Extending a lower bound as orbitals are added: 6 electrons in 6 orbitals of the cation C=C=C[NH3+] with its C1–C2 bond stretched to 2.85 Å

The cation C₃H₆N⁺ (SMILES C=C=C[NH3+], with its heavy atoms numbered from the left), with its C1–C2 bond stretched from 1.29 to 2.85 Å. Bond lengths in Å: C1–H5, C1–H6 1.08. We keep 6 electrons in 6 localized RHF/6-31G orbitals, and freeze the other 24. Filled in the mean field: 1 = σ(C1–H5), 2 = σ(C1–H6), 3 = p(C1). Empty: 4 = p′(C1), 5 = σ*(C1–H5), 6 = σ*(C1–H6).

Let a_p and b_p remove an up and a down electron from orbital p, and E_pq = a_p†a_q + b_p†b_q. Then H = Σ h_pq E_pq + ½ Σ (pq|rs) (E_pq E_rs − δ_qr E_ps) is defined by these rounded integrals, with h_pq = h_qp and (pq|rs) = (qp|rs) = (rs|pq). Any others are set to zero. That can drop small repulsion integrals, apart from their mean field, which we add to h. With that and the rounding, this H is only a model of the active space. Energies are in millihartree.
h11 = −3166, h22 = −3166, h33 = −2708, h44 = −2857, h55 = −2219, h66 = −2219, h12 = −172, h14 = 84, h15 = −342, h16 = −9, h24 = 84, h25 = −9, h26 = −342, h45 = −32, h46 = −32, h56 = 17
(11|11) = 681, (11|22) = 392, (11|33) = 472, (11|44) = 501, (11|55) = 636, (11|66) = 385, (22|22) = 681, (22|33) = 472, (22|44) = 501, (22|55) = 385, (22|66) = 636, (33|33) = 522, (33|44) = 512, (33|55) = 442, (33|66) = 442, (44|44) = 639, (44|55) = 473, (44|66) = 473, (55|55) = 650, (55|66) = 376, (66|66) = 650
(12|12) = 9, (13|13) = 51, (14|14) = 53, (15|15) = 155, (16|16) = 16, (23|23) = 51, (24|24) = 53, (25|25) = 16, (26|26) = 155, (34|34) = 32, (35|35) = 26, (36|36) = 26, (45|45) = 31, (46|46) = 31, (56|56) = 14
(11|12) = 7, (11|14) = −26, (11|15) = 19, (11|16) = −27, (11|24) = −28, (11|25) = 31, (11|26) = 82, (11|45) = 4, (11|46) = −43, (11|56) = −13, (22|12) = 7, (22|14) = −28, (22|15) = 82, (22|16) = 31, (22|24) = −26, (22|25) = −27, (22|26) = 19, (22|45) = −43, (22|46) = 4, (22|56) = −13, (33|12) = 23, (33|15) = 99, (33|16) = 3, (33|25) = 3, (33|26) = 99, (33|45) = −10, (33|46) = −10, (33|56) = −16, (44|12) = 23, (44|14) = 19, (44|15) = 119, (44|16) = −4, (44|24) = 19, (44|25) = −4, (44|26) = 119, (44|45) = −5, (44|46) = −5, (44|56) = −31, (55|14) = −23, (55|15) = −28, (55|16) = −24, (55|24) = −21, (55|25) = 30, (55|26) = 82, (55|45) = 3, (55|46) = −34, (55|56) = −11, (66|14) = −21, (66|15) = 82, (66|16) = 30, (66|24) = −23, (66|25) = −24, (66|26) = −28, (66|45) = −34, (66|46) = 3, (66|56) = −11
(12|14) = −8, (12|15) = 15, (12|16) = 6, (12|24) = −8, (12|25) = 6, (12|26) = 15, (12|45) = −6, (12|46) = −6, (12|56) = 3, (13|23) = 31, (13|34) = 9, (13|35) = 32, (13|36) = 18, (14|15) = 18, (14|16) = −17, (14|24) = 31, (14|25) = −10, (14|26) = 2, (14|45) = 32, (14|46) = 12, (14|56) = −16, (15|24) = 2, (15|25) = −14, (15|26) = 35, (15|45) = −4, (15|46) = −9, (15|56) = −20, (16|24) = −10, (16|26) = −14, (16|45) = −14, (16|56) = 10, (23|34) = 9, (23|35) = 18, (23|36) = 32, (24|25) = −17, (24|26) = 18, (24|45) = 12, (24|46) = 32, (24|56) = −16, (25|46) = −14, (25|56) = 10, (26|45) = −9, (26|46) = −4, (26|56) = −20, (34|35) = 6, (34|36) = 6, (35|36) = 11, (45|56) = −8, (46|56) = −8

We have numbered the empty orbitals roughly in order of falling occupation, from a preliminary diagonalization of the whole active space. We begin with orbitals 1 to 4, dropping every term of H that has another, and then bring back the others one at a time. H, E₀, the operators and the sums over orbitals always refer to the orbitals kept so far.

E₀ is the lowest energy of this finite-basis H for 6 electrons with total spin 0. ⟨H⟩ is linear in the moments γ_pq = ⟨E_pq⟩ and Γ(pq|rs) = ⟨E_pq E_rs⟩ − δ_qr γ_ps, the spin-free one- and two-electron reduced density matrices (RDMs). As H is real, we can take the state to be real, with γ_pq = γ_qp and Γ(pq|rs) = Γ(rs|pq) = Γ(qp|sr). Minimizing ⟨H⟩ over all values of the moments that meet a chosen set of necessary conditions is a semidefinite program, and gives a lower bound (the variational 2-RDM method, or bootstrap).

Our operators are the excitations E_pq, the triplet excitations M_pq = √6 b_p†a_q, the singlet pairs S_pq = b_q a_p + b_p a_q, the triplet pairs T_pq = √6 a_q a_p, the hole pairs S† and T†, and c_p = √2 a_p and c†. The square roots only clear fractions. Averaging a state over all directions of its spin leaves γ and Γ unchanged, so we always do so, for trial states too. Then γ and Γ determine the averages of our operators' products. Normal ordering gives
⟨E_pq†E_rs⟩ = δ_pr γ_qs + Γ(qp|rs)
⟨M_pq†M_rs⟩ = 3δ_pr γ_qs − Γ(qp|rs) − 2Γ(qs|rp)
⟨S_pq†S_rs⟩ = Γ(pr|qs) + Γ(ps|qr)
⟨T_pq†T_rs⟩ = Γ(pr|qs) − Γ(ps|qr)
For holes, add 2δ_pq w_rs + 2δ_rs w_pq − δ_ps w_rq − δ_rq w_ps to each Γ(pq|rs), where w = δ − γ.

The N-representability conditions that we impose are:
- Sum rules, two for the number of electrons and one for the total spin: Σ γ_pp = 6, Σ_r Γ(pq|rr) = 5γ_pq and Σ_r Γ(pr|rq) = −γ_pq.
- Box bounds: 0 ≤ γ_pp ≤ 2, 0 ≤ Γ(pp|qq) ≤ 4, and any other γ is within ±1 and Γ within ±2.
- ⟨A†A⟩ ≥ 0 for each single operator A above.
- The square O†O has ⟨O†O⟩ ≥ 0 for every real combination O of the operators in a chosen basis, so that their moment matrix ⟨A†B⟩ is positive semidefinite. It has a block for each type of operator, and the constant 1 counts as type E. Complete blocks give the P (S, T), Q (S†, T†) and G (E, M) conditions. With only two holes, as at the start, Q alone would already be exact.

This H is small enough to diagonalize, so we do that first. To make a trial state, we take the main kets of the exact lowest state, and optimize and round their amplitudes. This trial state, which we don't normalize, gives an upper bound. In its kets, pq creates the singlet pair a_p†b_q† + a_q†b_p†, and pp creates a_p†b_p†.
ψ = 200|11 22 33⟩ − 95|11 22 44⟩ − 4|11 33 44⟩ − 4|22 33 44⟩ + 2|12 33 44⟩ − |11 24 33⟩ − |14 22 33⟩
Its energy is U ≈ −11092.296, and its correlation energy, counted from its first ket, is 18.3. The orbitals hold 2.00, 2.00, 1.63 and 0.37 electrons. By the gap we mean U minus the lower bound, and by a gain or loss a rise or fall of the lower bound. We also solve with complete blocks beforehand, and use that bound and E₀ to judge our progress and decide when to stop.

We start with these operators in the basis:
Complete blocks: E, S, S†, T
The bound is then −11092.308.

At each step we look for single operators or small groups that would rule out the current minimizer, and shortlist them, mainly by cheap estimates that use ψ. We try each candidate by solving again, and keep the one that raises the bound most per operator. Those that we show or work through are picked afterwards: the winner, and a sample that favours large gains and violations. Choices are made before rounding, and ties or very near ties are broken arbitrarily. Gains, losses and computed bounds follow from the rounded gaps, so a very small gain or loss shows as zero. Moments, matrix entries, weights and other diagnostics are each rounded from unrounded values, so they can disagree in the last digits, or show as zero when small. Numbers are computed in floating point unless they are called proved. Proved bounds are rounded outwards, and the windows between them come from the printed numbers, as do percentages. By the minimizer we mean the optimal moments, taken near their analytic centre if they aren't unique.

We add nothing here, and accept this gap against the 0.012 that complete blocks would leave. We try removing each operator in turn, and drop 21 that add little. We keep these, with a gap of 0.012:
Block E: all but E11 and E12
Block S†: all but S13†, S23† and S34†

The sum-of-squares certificate for the conditions that we chose, rounded to rational numbers and verified in exact arithmetic, proves E₀ ≥ −11092.308.

With the trial state, we have proved −11092.308 ≤ E₀ ≤ −11092.295, a window of 0.013, or 0.071% of ψ's correlation energy. Our earlier diagonalization gave E₀ ≈ −11092.3077, so the lower bound is off by 0.0003 and the upper by 0.0127.

Now bring back orbital 5, σ*(C1–H5). That can lower E₀, so the last lower bound need not hold.

As before, we first diagonalize H, solve with complete blocks, and make a trial state:
ψ = 200|11 22 34⟩ + 41|11 22 35⟩ − 18|22 34 55⟩ + 7|13 22 44⟩ − 5|13 22 55⟩ − 5|15 22 34⟩ − 3|11 35 44⟩ − 3|12 34 55⟩ − 2|11 23 45⟩ − 2|11 34 55⟩ + 2|12 35 44⟩ + 2|22 35 44⟩
Its energy is U ≈ −11129.072. The orbitals hold 1.98, 2.00, 1.00, 0.96 and 0.06 electrons.

With the basis that we have, the bound is −14493.

The dual solution is a certificate: it writes ⟨H⟩ as the bound plus nonnegative terms, such as weighted squares. A term's slack is its value in ψ, so the slacks add up to the gap and show where the bound, or ψ, falls short. In a tight certificate, an operator's square can therefore have a large weight only if the operator nearly annihilates ψ. A certificate's split into squares isn't unique, so squares that we quote in different places can come from different splits.

No operator in the basis acts on the new orbital yet. So for as long as box bounds account for over 30% of the gap, we try whole classes of operators that do, and keep the class that gains most per operator if it closes at least a fifth of the gap. The gap is 3364.
Slack in each block or other part of the certificate, leaving out any that rounds to zero: box bounds 3300, single operators 25, E 34, S† 5.
The off-diagonal moments that lower the minimizer's energy most, relative to ψ, are Γ(15|44) = −2 (−0.04 in ψ; coefficient 238 in ⟨H⟩, counting every term with this moment), Γ(15|33) = −2 (−0.04 in ψ; coefficient 198 in ⟨H⟩), Γ(15|22) = −2 (−0.08 in ψ; coefficient 164 in ⟨H⟩) and Γ(15|15) = −2 (−0.17 in ψ; coefficient 155 in ⟨H⟩).
add | gain
E15, E25, E35, E45 | 2479
E15, E25, E35, E45, E51, E52, E53, E54, E55 | 3335
E51, E52, E53, E54 | 1955
M15, M25, M35, M45 | 21
M15, M25, M35, M45, M51, M52, M53, M54, M55 | 1152
M51, M52, M53, M54 | 0
S15, S25, S35, S45, S55 | 544
S15†, S25†, S35†, S45†, S55† | 2466
T15, T25, T35, T45 | 24
T15†, T25†, T35†, T45† | 8
We keep E15, E25, E35 and E45.

The gap is 885.
Slack by part: box bounds 800, single operators 14, E 69, S† 2.
Terms with most slack, taking at most one from each block: 155(2 + Γ(15|15)) has 284; 94(2 − Γ(15|55)) has 187; 31(2 + Γ(45|45)) has 62.
Off the diagonal, the energy is lowered most by Γ(15|15) = −2 (−0.17 in ψ; coefficient 155 in ⟨H⟩), Γ(11|25) = −2 (0.02 in ψ; coefficient 62 in ⟨H⟩), Γ(15|55) = 2 (0.01 in ψ; coefficient −56 in ⟨H⟩) and Γ(11|15) = −1.90 (−0.04 in ψ; coefficient 38 in ⟨H⟩).
add | gain
E51, E52, E53, E54 | 637
E51, E52, E53, E54, E55 | 856
M15, M25, M35, M45 | 1
M15, M25, M35, M45, M51, M52, M53, M54, M55 | 784
M51, M52, M53, M54 | 0
S15, S25, S35, S45, S55 | 311
S15†, S25†, S35†, S45†, S55† | 813
T15, T25, T35, T45 | 0
T15†, T25†, T35†, T45† | 0
We keep E51, E52, E53, E54 and E55.

If a square averages to −v at the minimizer, forcing it up to zero should raise the bound by about kv²/2, where k is its stiffness. A new operator often gains more than that, since it allows other squares too. One extra solve gives the stiffness of every square: 1/k = gᵀ(∇²Φ)⁻¹g, where g is the gradient of that average with respect to the independent moments, and Φ = −μ Σ log det is the interior-point solver's barrier, summed over the blocks and scalar inequalities, at the central path's point with μ = gap/200.

Step 1. The gap is 28.66. We try 22 candidates, and show 8.
Slack by part: box bounds 1.2, single operators 1.9, E 22.3, S† 3.3.
(a) The minimizer has Γ(12|52) = −0.10 (0.00 in ψ; coefficient 12 in ⟨H⟩), γ22 = 1.99, γ55 = 0.10, Γ(12|21) = −1.94 and Γ(25|52) = −0.09. For O = E25 + 0.8 E12,
⟨O†O⟩ = [γ55 + Γ(25|52)] + 0.64[γ22 + Γ(12|21)] + 1.6Γ(12|52) = 0.010 + 0.032 − 0.160 = −0.118, against 0.014 in ψ.
Adding E12 would give the enlarged matrix the lowest eigenvalue −0.11, whose eigenvector's square has stiffness 200, which suggests a gain of 1.2. It gains 1.75.
(b) The minimizer has Γ(15|15) = −0.39 (−0.17 in ψ; coefficient 155 in ⟨H⟩), Γ(11|11) = 1.92 (1.98 in ψ), γ11 = 1.955 and Γ(55|55) = 0. For O = S11† + 0.2 S55†,
⟨O†O⟩ = [4 − 4γ11 + 2Γ(11|11)] + 0.04[4 − 4γ55 + 2Γ(55|55)] + 0.8Γ(15|15) = 0.020 + 0.144 − 0.312 = −0.148, against 0.046 in ψ.
Adding S55† would give eigenvalue −0.19 and stiffness 450, so we expect 8.1. It gains 11.34.
Gains from other candidates: M15 and M51 → 7.73; M35 and M43 → 0.17; S11 and S55 → 8.14; S33, S44 and S55 → 3.10; S15† → 1.56; T15† and T24† → 0.66.
We keep S55†, which puts a singlet pair into σ*(C1–H5). To see why S11† and S55† go together, note that S11†|22 34 55⟩ = S55†|11 22 34⟩. These kets have amplitudes −18 and 200 in ψ, so they cancel in S11† + 0.09 S55†. Its square averages to 0.00042 in ψ, against 0.031 for S11† alone. The new certificate has S55† in the square of S11† − 0.23 S14† + 0.22 S22† + 0.16 S55† + …, with weight 92, and its cross terms with S55† supply 59 of the coefficient 155 of Γ(15|15) in ⟨H⟩.

Step 2. The gap is 17.32. We try 22 candidates.
Slack by part: box bounds 0.1, single operators 1.3, E 12.4, S† 3.5.
Terms with most slack: the square of E45 − 0.68 E15 − 0.65 E22 + 1.98 + … with weight 86 has 3.7; the square of S11† + 0.37 S12† + 0.3 S22† + 0.29 S44† + … with weight 70 has 2.6.
Off the diagonal, the energy is lowered most by Γ(15|15) = −0.24 (−0.17 in ψ; coefficient 155 in ⟨H⟩), Γ(22|45) = 0.49 (0.39 in ψ; coefficient −86 in ⟨H⟩), Γ(34|43) = 0.75 (0.96 in ψ; coefficient 32 in ⟨H⟩) and Γ(34|34) = −0.20 (0.00 in ψ; coefficient 32 in ⟨H⟩).
As a check, we then solve for each operator not yet in block E, with these gains: E11 → 0.00; E12 → 1.23.
And for each not yet in block S†: S13† → 0.00; S15† → 1.44; S23† → 0.00; S25† → 0.11; S34† → 0.00; S35† → 0.00; S45† → 3.09.
The best of these is also the best of our candidates. We keep S45†, which puts a singlet pair into p′(C1) and σ*(C1–H5). Note that S44†|11 22 35⟩ = −2 S45†|11 22 34⟩. These kets have amplitudes 41 and 200 in ψ, so they cancel in S44† + 0.41 S45†. Its square averages to 0.010 in ψ, against 0.16 for S44† alone. The new certificate has S45† in the square of S11† + 0.53 S14† + 0.39 S12† + 0.35 S44† + 0.19 S45† + …, with weight 44, and its cross terms with S45† supply 33 of the coefficient 36 of Γ(14|15) in ⟨H⟩.

Step 3. The gap is 14.23. We try 22 candidates, and show 9.
(a) The minimizer has Γ(12|54) = 0.08 (0.00 in ψ; coefficient −12 in ⟨H⟩) and Γ(11|44) = 2.07 (1.90 in ψ). For A = M25 and B = M14,
⟨A†A⟩ = 3γ55 − 2Γ(22|55) − Γ(25|52) = 0
⟨A†B⟩ = −2Γ(12|54) − Γ(14|52) = −0.15, ⟨B†B⟩ = 3γ44 − 2Γ(11|44) − Γ(14|41) = 0.07
So O = A + 0.8B has ⟨O†O⟩ = −0.20, against 0.020 in ψ.
Adding M14 and M25 would give eigenvalue −0.12 and stiffness 67, so we expect 0.48. They gain 0.71.
(b) The minimizer has Γ(12|52) = −0.086 (0.00 in ψ; coefficient 12 in ⟨H⟩), γ22 = 1.99, γ55 = 0.08, Γ(12|21) = −1.95 and Γ(25|52) = −0.07. For O = E25 + 0.9 E12,
⟨O†O⟩ = [γ55 + Γ(25|52)] + 0.81[γ22 + Γ(12|21)] + 1.8Γ(12|52) = 0.010 + 0.032 − 0.155 = −0.113, against 0.017 in ψ.
Adding E12 would give eigenvalue −0.10 and stiffness 240, so we expect 1.2. It gains 1.53.
(c) The minimizer has Γ(55|55) = 0 (0.018 in ψ), Γ(15|15) = −0.24 (−0.17 in ψ; coefficient 155 in ⟨H⟩) and Γ(11|11) = 1.97. For O = S55 + 0.1 S11,
⟨O†O⟩ = 2Γ(55|55) + 0.02Γ(11|11) + 0.4Γ(15|15) = 0.000 + 0.039 − 0.096 = −0.057, against 0.0065 in ψ.
Adding S11 and S55 would give eigenvalue −0.060 and stiffness 1200, so we expect 2.2. They gain 1.60.
Gains from other candidates: M12 and M25 → 0.54; M15 and M51 → 0.92; S33, S44 and S55 → 1.51; S33 and S55 → 0.28; S15† → 2.08; T13† and T23† → 0.29.
We keep S15†, which puts a singlet pair into σ(C1–H5) and σ*(C1–H5). Since S15† puts an electron into the nearly full σ(C1–H5), it nearly annihilates ψ, and its square averages to only 0.0037 there. The new certificate has S15† in the square of S14† + 0.41 S15† − 0.32 S11† − 0.29 S24† + …, with weight 74, and its cross terms with S15† supply −61 of the coefficient −64 of γ45 in ⟨H⟩.

Step 4. The gap is 12.15. We try 22 candidates, and show 10.
Terms with most slack: the square of E45 − 0.86 E15 − 0.63 E44 + 1.85 + … with weight 91 has 3.1; the square of S11† + 0.32 S22† − 0.28 S14† + 0.22 S44† + … with weight 84 has 1.4.
(a) The minimizer has Γ(11|55) = 0.103 (0.084 in ψ), Γ(15|15) = −0.234 (−0.17 in ψ; coefficient 155 in ⟨H⟩), γ11 = 1.97, γ55 = 0.073 and Γ(15|51) = −0.038. For O = M15 − 0.1 M51,
⟨O†O⟩ = [3γ55 − 2Γ(11|55) − Γ(15|51)] + 0.01[3γ11 − 2Γ(11|55) − Γ(15|51)] + 0.6Γ(15|15) = 0.051 + 0.057 − 0.140 = −0.032, against 0.0054 in ψ.
Adding M15 and M51 would give eigenvalue −0.034 and stiffness 1600, so we expect 0.92. They gain 1.13.
(b) The minimizer has Γ(55|55) = 0 (0.018 in ψ) and Γ(11|11) = 1.97. For O = S55 + 0.1 S11,
⟨O†O⟩ = 2Γ(55|55) + 0.02Γ(11|11) + 0.4Γ(15|15) = 0.000 + 0.039 − 0.094 = −0.055, against 0.0065 in ψ.
Adding S11 and S55 would give eigenvalue −0.055 and stiffness 1500, so we expect 2.3. They gain 1.79.
Gains from other candidates: M15, M45 and M51 → 1.39; M15, M51 and M54 → 1.45; M35, M43 and M53 → 0.11; S33, S44 and S55 → 1.80; S33, S45 and S55 → 0.70; S13†, S23† and S34† → 1.07; T13†, T34† and T35† → 0.22; T23†, T34† and T35† → 0.19.
We keep S11 and S55. Note that S55|22 34 55⟩ = S11|11 22 34⟩. These kets have amplitudes −18 and 200 in ψ, so they cancel in S55 + 0.09 S11. Its square averages to 0.0058 in ψ, against 0.035 for S55 alone. The new certificate has S11 in the square of S55 + 0.11 S11, with weight 57, and its cross terms with S11 supply 26 of the coefficient 155 of Γ(15|15) in ⟨H⟩.

In tables, O combines the new operators, and perhaps some already in the basis, so that its square has a negative average at the minimizer.

Steps 5 to 7, showing only what we keep:
step | gap | add | O | ⟨O†O⟩ | in ψ | gain
5 | 10.36 | S33, S44 | S55 + 0.6 S33 + 0.5 S44 | −0.18 | 0.034 | 1.46
6 | 8.90 | T14, T15, T45 | T15 − 0.3 T45 − 0.2 T14 | −0.019 | 0.0039 | 1.04
7 | 7.86 | T24, T25 | T15 − 0.4 T25 − 0.3 T45 − 0.2 T14 + 0.1 T24 | −0.0094 | 0.0064 | 0.60

Step 8. The gap is 7.26. We try 22 candidates, and show 7.
Slack by part: single operators 0.9, E 4.7, S 0.3, S† 1.0, T 0.4.
Terms with most slack: the square of E35 + 0.45 E13 + 0.43 E23 − 0.18 E34 + … with weight 60 has 1.2; the square of S22† − 0.91 S14† + 0.74 S11† + 0.62 S12† + … with weight 38 has 0.7; the square of S13† with weight 52 has 0.6.
Gains from some candidates: M11, M24 and M25 → 0.22; S15 → 0.23; S22 → 0.08; S45 → 0.13; S13†, S23† and S35† → 0.60; S25† → 0.19; T23†, T34† and T35† → 0.26.
A larger group can help where its members can't. So when progress is slow, we may also add many of a block's operators at once, and repeatedly drop those that the certificate needs least. Of the groups along the way that are small enough for one step (never over 14) and keep over 15% of the gain that the pruning starts with, we take the one that gains most per operator. Blocks that are hardly violated or lack fewer than four operators are left out. A dash means that the operators added gain too little to be worth pruning, or that pruning left no such group.
block | lowest eigenvalue if complete | missing operators | gain from all | group left by pruning | its gain | per operator
M | −0.089 | 25 | 4.52 | M11, M12, M15, M21, M24, M25, M33, M35, M43, M44, M45, M51, M54, M55 | 3.71 | 0.27
S | −0.035 | 11 | 0.74 | S15, S45 | 0.36 | 0.18
S† | −0.024 | 5 | 1.29 | S13†, S23†, S25†, S34†, S35† | 1.29 | 0.26
T | −0.00024 | 5 | 0.02 | – | – | –
T† | −0.022 | 10 | 0.98 | T13†, T15†, T23†, T34†, T35†, T45† | 0.71 | 0.12
We keep M11, M12, M15, M21, M24, M25, M33, M35, M43, M44, M45, M51, M54 and M55.

With 35 operators added, the gap is 3.55. We stop here, and accept this gap against the 1.978 that complete blocks would leave. We try removing each operator in turn, and drop E32, which adds little. The gap is then 3.57.

The sum-of-squares certificate for the conditions that we chose, rounded to rational numbers and verified in exact arithmetic, proves E₀ ≥ −11132.64.

With the trial state, we have proved −11132.64 ≤ E₀ ≤ −11129.07, a window of 3.57. Our earlier diagonalization gave E₀ ≈ −11129.32, so the lower bound is off by 3.32 and the upper by 0.25.

Now bring back orbital 6, σ*(C1–H6).

As before, we first diagonalize H, solve with complete blocks, and make a trial state:
ψ = 100|11 22 44⟩ − 40|11 22 33⟩ + 25|11 22 45⟩ + 25|11 22 46⟩ − 8|11 44 66⟩ − 8|22 44 55⟩ + 7|11 22 56⟩ + 4|22 33 55⟩ + 3|11 22 55⟩ + 3|11 22 66⟩ + 3|11 24 33⟩ − 3|11 26 44⟩ + 3|11 33 66⟩ + 3|14 22 33⟩ − 3|15 22 44⟩ − 2|11 24 66⟩ + 2|11 25 44⟩ + 2|11 25 46⟩ − 2|11 33 44⟩ − 2|11 45 66⟩ + 2|12 33 44⟩ − 2|14 22 55⟩ + 2|16 22 44⟩ + 2|16 22 45⟩ − 2|22 33 44⟩ − 2|22 46 55⟩ + |12 33 45⟩ − |12 44 55⟩ − |12 44 66⟩ − |15 26 44⟩
Its energy is U ≈ −11194.009, and its correlation energy, counted from the determinant of its most occupied natural orbitals, is 50. The orbitals hold 1.98, 1.98, 0.23, 1.58, 0.11 and 0.11 electrons, each rounded separately.

With the basis that we have, the bound is −16536.

The gap is 5342.
Terms with most slack: 217(2 − Γ(26|66)) has 431; 155(2 + Γ(26|26)) has 288; 123(2 − Γ(22|26)) has 251.
Off the diagonal, the energy is lowered most by Γ(26|44) = −2 (−0.07 in ψ; coefficient 238 in ⟨H⟩), Γ(26|33) = −2 (0.00 in ψ; coefficient 198 in ⟨H⟩), Γ(26|55) = −2 (−0.01 in ψ; coefficient 164 in ⟨H⟩) and Γ(11|26) = −2 (−0.07 in ψ; coefficient 164 in ⟨H⟩).
add | gain
E16, E26, E36, E46, E56 | 3575
E16, E26, E36, E46, E56, E61, E62, E63, E64, E65, E66 | 5283
E61, E62, E63, E64, E65 | 3170
M16, M26, M36, M46, M56 | 3032
M16, M26, M36, M46, M56, M61, M62, M63, M64, M65, M66 | 4648
M61, M62, M63, M64, M65 | 2765
S16, S26, S36, S46, S56, S66 | 1570
S16†, S26†, S36†, S46†, S56†, S66† | 3424
T16, T26, T36, T46, T56 | 80
T16†, T26†, T36†, T46†, T56† | 0
We keep E16, E26, E36, E46 and E56.

The gap is 1767.
Slack by part: box bounds 1584, single operators 10, E 152, M 6, S 1, S† 13, T 1.
Terms with most slack: 191(2 − Γ(26|66)) has 380; 155(2 + Γ(26|26)) has 288.
Off the diagonal, the energy is lowered most by Γ(11|26) = −2 (−0.07 in ψ; coefficient 164 in ⟨H⟩), Γ(26|26) = −2 (−0.14 in ψ; coefficient 155 in ⟨H⟩), Γ(23|36) = −2 (0.00 in ψ; coefficient 64 in ⟨H⟩) and Γ(16|66) = −2 (0.00 in ψ; coefficient 60 in ⟨H⟩).
add | gain
E61, E62, E63, E64, E65 | 1007
E61, E62, E63, E64, E65, E66 | 1708
M16, M26, M36, M46, M56 | 910
M16, M26, M36, M46, M56, M61, M62, M63, M64, M65, M66 | 1590
M61, M62, M63, M64, M65 | 650
S16, S26, S36, S46, S56, S66 | 896
S16†, S26†, S36†, S46†, S56†, S66† | 1403
T16, T26, T36, T46, T56 | 97
T16†, T26†, T36†, T46†, T56† | 1
We keep E61, E62, E63, E64, E65 and E66.

Step 1. The gap is 58.8. We try 30 candidates, and show 8.
Slack by part: box bounds 1, single operators 1, E 44, M 4, S† 8, T 1.
Terms with most slack: the square of E26 − 0.41 E66 + 0.36 E15 + 0.75 + … with weight 234 has 20; the square of S22† + 0.74 S12† + 0.68 S11† + 0.51 S44† + … with weight 38 has 6.
(a) The minimizer has Γ(12|62) = −0.17 (0.00 in ψ; coefficient 30 in ⟨H⟩), γ11 = 1.96, γ22 = 1.93, γ66 = 0.14, Γ(11|66) = 0.25, Γ(16|61) = −0.12 and Γ(22|22) = 1.90. For O = S16† + 0.9 S22†,
⟨O†O⟩ = [2 − γ11 − γ66 + Γ(11|66) + Γ(16|61)] + 0.81[4 − 4γ22 + 2Γ(22|22)] + 3.6Γ(12|62) = 0.03 + 0.06 − 0.61 = −0.52, against 0.050 in ψ.
Adding S16† would give eigenvalue −0.33 and stiffness 43, so we expect 2.3. It gains 4.1.
(b) The minimizer has Γ(26|62) = −0.051 (−0.10 in ψ; coefficient 155 in ⟨H⟩), Γ(22|44) = 2.88 (3.13 in ψ), Γ(22|46) = 0.718, Γ(22|66) = 0.218, Γ(24|42) = −1.44 and Γ(24|62) = −0.395. For O = T26 − 0.26 T24,
⟨O†O⟩ = [Γ(22|66) − Γ(26|62)] + 0.0676[Γ(22|44) − Γ(24|42)] − 0.52[Γ(22|46) − Γ(24|62)] = 0.2690 + 0.2920 − 0.5788 = −0.0178, against 0.016 in ψ.
Adding T26 would give eigenvalue −0.030 and stiffness 1400, so we expect 0.6. It gains 1.0.
(c) The minimizer has Γ(26|26) = −0.38 (−0.14 in ψ; coefficient 155 in ⟨H⟩), Γ(22|22) = 1.902 (1.98 in ψ), Γ(23|23) = −0.20 (−0.03 in ψ; coefficient 51 in ⟨H⟩), γ22 = 1.934, γ33 = 0.36, Γ(33|33) = 0.27, Γ(36|36) = −0.05 and Γ(66|66) = 0. For O = S22† + 0.2 S66† + 0.1 S33†,
⟨O†O⟩ = [4 − 4γ22 + 2Γ(22|22)] + 0.04[4 − 4γ66 + 2Γ(66|66)] + 0.01[4 − 4γ33 + 2Γ(33|33)] + 0.8Γ(26|26) + 0.4Γ(23|23) + 0.08Γ(36|36) = 0.068 + 0.138 + 0.031 − 0.304 − 0.080 − 0.004 = −0.151, against 0.078 in ψ.
Adding S66† would give eigenvalue −0.20 and stiffness 410, so we expect 8.2. It gains 10.2.
Gains from other candidates: E12 → 4.8; M22 → 0.8; M26 → 6.5; M56 → 0.4; S22 and S66 → 8.8.
We keep S66†, which puts a singlet pair into σ*(C1–H6). Note that S22†|11 44 66⟩ = S66†|11 22 44⟩. These kets have amplitudes −8 and 100 in ψ, so they cancel in S22† + 0.08 S66†. Its square averages to 0.0014 in ψ, against 0.023 for S22† alone. The new certificate has S66† in the square of S22† + 0.41 S11† − 0.33 S24† + 0.19 S66† + …, with weight 59, and its cross terms with S66† supply 45 of the coefficient 155 of Γ(26|26) in ⟨H⟩.

Step 2. The gap is 48.6. We try 30 candidates.
Off the diagonal, the energy is lowered most by Γ(26|26) = −0.27 (−0.14 in ψ; coefficient 155 in ⟨H⟩), Γ(15|15) = −0.21 (−0.15 in ψ; coefficient 155 in ⟨H⟩) and γ15 = −0.026 (−0.037 in ψ; coefficient −684 in ⟨H⟩).
As a check, we then solve for each operator not yet in block M, with these gains: M13 → 0.0; M14 → 1.1; M16 → 2.5; M22 → 0.3; M23 → 0.0; M26 → 6.6; M31 → 0.0; M32 → 0.0; M34 → 0.1; M36 → 0.6; M41 → 0.0; M42 → 0.2; M46 → 4.0; M52 → 0.3; M53 → 0.0; M56 → 0.7; M61 → 0.2; M62 → 1.1; M63 → 0.1; M64 → 0.6; M65 → 0.7; M66 → 0.3.
And for each not yet in block S: S12 → 0.0; S13 → 0.0; S14 → 0.0; S15 → 0.1; S16 → 0.0; S22 → 0.1; S23 → 0.0; S24 → 0.1; S25 → 0.1; S26 → 0.0; S34 → 0.0; S35 → 0.0; S36 → 0.0; S45 → 0.0; S46 → 0.0; S56 → 0.6; S66 → 0.5.
The best of these is also the best of our candidates. We keep M26, which moves an electron from σ*(C1–H6) to σ(C1–H6) and flips its spin. Since M26 puts an electron into the nearly full σ(C1–H6), it nearly annihilates ψ, and its square averages to only 0.037 there. The new certificate has M26 in the square of M15 + 0.95 M26 − 0.56 M33 − 0.49 M24 + …, with weight 15, and its cross terms with M26 supply −43 of the coefficient −64 of γ46 in ⟨H⟩.

Step 3. The gap is 42.0. We try 29 candidates, and show 10.
Slack by part: box bounds 0.2, single operators 1.2, E 25.7, M 5.0, S 0.3, S† 8.4, T 1.2.
Terms with most slack: the square of E26 + 0.63 E15 − 0.44 E66 + 0.57 + … with weight 176 has 7; the square of S22† + 0.63 S11† + 0.46 S12† + 0.42 S15† + … with weight 54 has 7; the square of M12 + 0.88 M24 + 0.84 M21 − 0.53 M26 + … with weight 17 has 2.3.
(a) The minimizer has Γ(33|46) = 0.07 (0.00 in ψ; coefficient −20 in ⟨H⟩) and Γ(34|63) = 0.034 (0.000 in ψ; coefficient 12 in ⟨H⟩). For A = M46, B = M33 and C = M55,
⟨A†A⟩ = 3γ66 − 2Γ(44|66) − Γ(46|64) = 0.07
⟨A†B⟩ = −Γ(33|46) − 2Γ(34|63) = −0.14, ⟨B†B⟩ = 3γ33 − 3Γ(33|33) = 0.22
⟨A†C⟩ = −2Γ(45|56) − Γ(46|55) = −0.14, ⟨B†C⟩ = −Γ(33|55) − 2Γ(35|53) = −0.03, ⟨C†C⟩ = 3γ55 − 3Γ(55|55) = 0.32
So O = A + 0.5B + 0.4C has ⟨O†O⟩ = −0.088, against 0.024 in ψ.
Adding M46 would give eigenvalue −0.14 and stiffness 100, so we expect 1.0. It gains 3.7.
(b) The minimizer has Γ(26|26) = −0.25 (−0.14 in ψ; coefficient 155 in ⟨H⟩) and γ44 = 1.51 (1.58 in ψ). For A = M26, B = M24, C = M45 and D = M62,
⟨A†A⟩ = 3γ66 − 2Γ(22|66) − Γ(26|62) = 0.091
⟨A†B⟩ = 3γ46 − 2Γ(22|46) − Γ(24|62) = 0.037, ⟨B†B⟩ = 3γ44 − 2Γ(22|44) − Γ(24|42) = 0.09
⟨A†C⟩ = −2Γ(24|56) − Γ(26|54) = 0.015, ⟨B†C⟩ = −3Γ(24|54) = −0.01, ⟨C†C⟩ = 3γ55 − 2Γ(44|55) − Γ(45|54) = 0.12
⟨A†D⟩ = −3Γ(26|26) = 0.76, ⟨B†D⟩ = −3Γ(24|26) = −0.15, ⟨C†D⟩ = −2Γ(25|46) − Γ(26|45) = −0.29, ⟨D†D⟩ = 3γ22 − 2Γ(22|66) − Γ(26|62) = 5.52
So O = A − 0.5B − 0.4C − 0.2D has ⟨O†O⟩ = −0.080, against 0.077 in ψ.
Adding M62 would give eigenvalue −0.095 and stiffness 490, so we expect 2.2. It gains 3.1.
Gains from other candidates: E32 → 1.6; M14 → 1.8; M64 → 1.0; M66 → 1.1; S66 → 1.2; S26† → 0.8; S56† → 0.9; T26 → 1.3.
We keep M46, which moves an electron from σ*(C1–H6) to p′(C1) and flips its spin.

Step 4. The gap is 38.3. We try 29 candidates, and show 10.
add | lowest eigenvector of the enlarged matrix | eigenvalue −v | eigenvector's square in ψ | k | kv²/2 | gain
E32 | 0.6 E23 + 0.6 E13 + 0.4 E36 + 0.1 E32 + … | −0.019 | 0.025 | 4500 | 0.8 | 1.3
M22 | 0.7 M22 + 0.4 M12 + 0.3 M25 + 0.3 M45 + … | −0.047 | 0.025 | 350 | 0.4 | 1.1
M41 | 0.8 M11 + 0.3 M26 − 0.2 M15 − 0.1 M41 + … | −0.0086 | 0.016 | 1100 | <0.1 | 0.2
M42 | 0.5 M55 + 0.5 M26 + 0.3 M15 + 0.1 M42 + … | −0.013 | 0.028 | 1000 | 0.1 | 0.2
M62 | 0.8 M26 − 0.3 M45 − 0.3 M12 − 0.1 M62 + … | −0.11 | 0.041 | 560 | 3.4 | 3.7
S22, S66 | 0.8 S66 + 0.5 S33 + 0.2 S44 + 0.1 S22 + … | −0.16 | 0.029 | 84 | 1.1 | 2.3
S66 | 0.8 S66 + 0.5 S33 + 0.2 S44 + 0.2 S55 + … | −0.080 | 0.026 | 68 | 0.2 | 0.3
S26† | 0.7 S24† + 0.6 S26† + 0.3 S44† − 0.3 S15† + … | −0.026 | 0.0082 | 1100 | 0.4 | 0.8
S56† | 0.7 S24† + 0.5 S14† + 0.4 S44† − 0.1 S56† + … | −0.030 | 0.044 | 1300 | 0.6 | 0.8
T26 | 0.8 T26 + 0.4 T15 − 0.4 T45 − 0.2 T24 + … | −0.021 | 0.011 | 1500 | 0.3 | 0.4
We keep M62, which moves an electron from σ(C1–H6) to σ*(C1–H6) and flips its spin. Note that M26|11 44 66⟩ = −M62|11 22 44⟩. These kets have amplitudes −8 and 100 in ψ, so they cancel in M26 − 0.08 M62. Its square averages to 0.0060 in ψ, against 0.037 for M26 alone.

Steps 5 to 7, showing only what we keep:
step | gap | add | O | ⟨O†O⟩ | in ψ | gain
5 | 34.6 | E32 | E23 + 0.9 E13 + 0.4 E35 + 0.1 E31 + 0.1 E32 | −0.017 | 0.027 | 1.4
6 | 33.2 | M16 | M16 + 0.7 M11 − 0.5 M33 | −0.093 | 0.014 | 1.4
7 | 31.8 | S46† | S22† + 0.7 S44† + 0.6 S46† + 0.4 S33† + 0.3 S66† | −0.10 | 0.15 | 1.5

With 18 operators added, the gap is 30.3. We stop here, and accept this gap against the 17.42 that complete blocks would leave. We try removing each operator in turn, and drop M35, M43 and S44, which add little. The gap is then 30.6.

The sum-of-squares certificate for the conditions that we chose, rounded to rational numbers and verified in exact arithmetic, proves E₀ ≥ −11224.6. These are some of its main squares:
weight | operator | slack
339 | E66 + 0.84 E22 + 0.39 E44 − 2.42 + … | 1.9
292 | E26 + 0.27 E15 + 0.17 E44 − 0.31 + … | 3.0
184 | E15 + 0.42 E44 + 0.33 E33 − 0.82 + … | 1.6
43 | T15 − 0.74 T45 − 0.58 T25 − 0.24 T14 + … | 1.0
25 | M55 − 0.26 M54 + 0.22 M46 + 0.22 M45 + … | 0.3

With the trial state, we have proved −11224.6 ≤ E₀ ≤ −11194.0, a window of 30.6, or 61% of ψ's correlation energy. Our earlier diagonalization gave E₀ ≈ −11198.7, so the lower bound is off by 25.9 and the upper by 4.7.

Here is a summary, with the gaps that complete blocks would leave, alone and with the T1 and T2 conditions (⟨O†O + OO†⟩ ≥ 0 for every cubic O):
orbitals | operators kept | gap | with P, Q and G | with T1 and T2 too
4 | 22 | 0.012 | 0.012 | 0.012
5 | 56 | 3.57 | 1.978 | 0.250
6 | 71 | 30.6 | 17.42 | 4.80